Exact dimer ground states of a spin-1 chain with one dimer and a lone spin per cell

Each cell n ∈ ℤ has spins aₙ, bₙ and cₙ of length 1 (ħ = 1), in that order. With Tₙ = aₙ + bₙ,

H = D + λV, D = Σₙ 0.5 Tₙ², V = Σₙ [cₙ·Tₙ₊₁ + cₙ·Tₙ + 2 aₙ₊₁·Tₙ].

Singlets on these dimers have energy 0. Bracket the range −λ₋ ≤ λ ≤ λ₊ in which no state is lower.

Bounds are rounded outwards (lower ones down, upper ones up), but values after ≈ are rounded to the nearest. Percentages come from the printed bounds.

If C is a spin, or a sum of spins, outside a dimer of total spin T, and has length at most ℓ, then −r T²/2 ≤ C·T ≤ ℓ T²/2, with r = 1 for ℓ = ½ and ℓ + 1 otherwise, the triplet being the worst case. H ≥ 0 as long as each dimer's term in D pays for its terms in λV.

For λ > 0, the terms of V, grouped by dimer, obey (cₙ₋₁ + cₙ + aₙ₊₁)·Tₙ + aₙ₊₁·Tₙ ≥ −(4 + 2) Tₙ²/2, so λ₊ ≥ 1/6. H is also the sum of the translates of

0.5 T₂² + λ[c₁·T₂ + c₂·T₂ + 2 a₃·T₂],

which on c₁…a₃ first turns negative at |λ| = 0.2500 for total spin 0, 0.2152 for 1, 0.1823 for 2 and 0.6404 for 3 (and no sooner for any other), so λ₊ ≥ 0.182.

Any state with ⟨λV⟩ < 0 wins once |λ| > ⟨D⟩/|⟨V⟩|. Trial states that gained little or nothing are left out. As a product state that repeats every two cells, couple c₁ + c₂ (spin 2) with a₂ to total spin 1, pointing down, so that, for example, ⟨c₁·a₂⟩ = −3/2, ⟨cᶻ₁⟩ = −3/4 and ⟨aᶻ₂⟩ = 1/2; likewise b₂ + b₃ with a₃, pointing up. Per cell this has ⟨D⟩ = 23/16 and ⟨V⟩ = −31/8, so λ₊ ≤ 23/62 ≈ 0.3710. The best state of a finite run, with singlets and unpolarized lone spins elsewhere, gives λ₊ ≤ 1/3 on c₁…c₂ (total spin 1), 0.2905 on a₁…b₂ (0), 0.2421 on c₁…b₃ (1) and 0.2377 on c₁…c₃ (2). Matrix-product states of bond dimension χ give λ₊ ≤ 0.5494/2.3689 ≤ 0.232 (χ = 8), 0.4381/1.9186 ≤ 0.2284 (χ = 16) and 0.4627/2.0314 ≤ 0.2278 (χ = 32). Sharing each term among its copies in a cluster, equally or optimally, gives these lower bounds on λ₊:

best cluster tried of each length | equal shares | optimized | short of 0.2278 by | time
c₁…a₃ | 0.182 | 0.182 | 20% | 0.04 s
a₁…c₂ | 0.173 | 0.184 | 19% | 0.1 s
a₁…a₃ | 0.147 | 0.203 | 11% | 0.3 s
c₁…a₄ | 0.182 | 0.207 | 9.1% | 4 s

So 0.207 ≤ λ₊ ≤ 0.2278. The lower bound comes from the row c₁…a₄, and the upper from the state with χ = 32, by separate certificates that are not printed.

For λ < 0, the terms of −V, grouped by dimer, obey −(cₙ₋₁ + cₙ + aₙ₊₁)·Tₙ − aₙ₊₁·Tₙ ≥ −(3 + 1) Tₙ²/2, so λ₋ ≥ 1/4. H is also the sum of the translates of

0.35 T₁² + 0.15 T₂² + λ[c₁·T₂ + c₁·T₁ + 2 a₂·T₁],

which on a₁…b₂ first turns negative at |λ| = 0.2742 for total spin 2, 0.2759 for 3, 0.3200 for 4 and 0.3750 for 5 (and no sooner for any other), so λ₋ ≥ 0.274.

As a product state that repeats every cell, point a₁, b₁, c₁ up. Per cell this has ⟨D⟩ = 3 and ⟨V⟩ = 8, so λ₋ ≤ 3/8 ≈ 0.3750. Finite runs give λ₋ ≤ 0.3307 on c₁…b₃ (total spin 3) and 0.3178 on c₁…c₃ (4). Matrix-product states give λ₋ ≤ 1.1837/3.9723 ≤ 0.298 (χ = 4), 0.8075/2.7893 ≤ 0.2895 (χ = 8), 0.7814/2.7030 ≤ 0.2891 (χ = 16) and 0.7011/2.4377 ≤ 0.2877 (χ = 32). The shares printed above for a₁…b₂ are rounded, so its optimized bound below is higher. Clusters give these lower bounds on λ₋:

best cluster tried of each length | equal shares | optimized | short of 0.2877 by | time
a₁…b₂ | 0.223 | 0.275 | 4.4% | 0.03 s
a₁…c₂ | 0.250 | 0.275 | 4.4% | 0.08 s
a₁…a₃ | 0.1999 | 0.276 | 4.1% | 0.3 s
a₁…b₃ | 0.220 | 0.2811 | 2.3% | 3 s

So 0.2811 ≤ λ₋ ≤ 0.2877. The lower bound comes from the row a₁…b₃, and the upper from the state with χ = 32, by separate certificates that are not printed.